Particular solutions in a convex pentagon

The vertices are A(0, 0), B(2, 0), C(6, 1), D(8, 2) and E(0, 2), anticlockwise. Enclose the lowest eigenvalues of the continuum −∇² with hard walls.

Bounds are rounded outwards (lower ones down, upper ones up), and the relative error ε is rounded up.

In polar coordinates about a corner, with θ = 0 on the next side and continuous across the polygon, write [ν] = J_ν(1.79r) sin νθ. If ν is a multiple of 180°/angle, this vanishes on both adjacent sides. The sum u of the terms below solves −∇²u = 1.79²u exactly, and is fitted to be small on the walls. Every fit starts from an accurate finite-element estimate of the level.

corner | angle | terms | r, θ at (1.8, 1) | value there
A | 90° | 0.37[2] + 0.54[4] | 2.059, 29.1° | 0.2483
B | 165.96° | 1.4[1.085] − 0.62[2.169] + 0.22[3.254] + 0.93[4.338] − 0.86[5.423] | 1.020, 87.3° | 0.8054
C | 167.47° | 0.18[1.075] + 0.05[2.150] + 0.32[3.224] − 0.96[4.299] − 0.26[5.374] | 4.200, 153.4° | −0.0266
D | 26.57° | 0.07[6.776] | 6.280, 9.2° | −0.0053
E | 90° | 0.06[2] + 0.21[4] | 2.059, 60.9° | −0.0220

side | u at its midpoint, corner by corner | proved bound on its size along the side
AB | −0.0568 − 0.0154 + 0.0742 = 0.0020 | 0.016
BC | 0.0007 + 0.0144 − 0.0046 = 0.0105 | 0.015
CD | 0.0605 − 0.0448 − 0.0150 = 0.0007 | 0.016
DE | −0.088 − 0.014 + 0.111 = 0.009 | 0.029
EA | 0.0488 − 0.0420 − 0.0012 = 0.0056 | 0.017

On the disc of radius 1 about (1.8, 1), the angular mean of u is 1.000 J₀(1.79r), whose square integrates to 1.000²π×1²(J₀² + J₁²), with J₀ = 0.346 and J₁ = 0.581 at the rim. So ‖u‖ ≥ 1.19. Then ε = (wall maximum)√area/‖u‖ ≤ 0.029√11/1.19 ≤ 0.081, and Moler–Payne puts a level between 1.79²/(1 ± ε), in [2.96, 3.49]. It is λ₁, since finite elements prove λ₂ ≥ 4.78. Longer sums, with the wavenumber refitted, give:

terms | relative error ε | lower | upper | time
16 | 0.070 | 3.01 | 3.48 | 0.2 s
24 | 0.0016 | 3.227 | 3.238 | 0.3 s
32 | 0.00018 | 3.2322 | 3.2335 | 0.4 s
40 | 2.6×10⁻⁵ | 3.23273 | 3.23291 | 0.5 s
48 | 1.9×10⁻⁵ | 3.23276 | 3.23289 | 0.6 s

With one corner left out and all 32 terms placed at the others, ε is 0.048 without B (ν = 1.085), 0.00053 without C (ν = 1.075), 9.8×10⁻⁵ without A (ν = 2), 9.8×10⁻⁵ without E (ν = 2) and 9.2×10⁻⁵ without D (ν = 6.776).

Higher levels are enclosed in the same way, and numbered by finite-element bounds on their neighbours.

level | the one before ≤ | the next ≥ | ε, 48 terms | enclosure
2 | 3.24 | 6.46 | 6.9×10⁻⁵ | 4.82066 to 4.82133
3 | 4.83 | 8.32 | 0.0021 | 6.522 to 6.550
4 | 6.54 | 10.4 | 0.017 | 8.31 to 8.61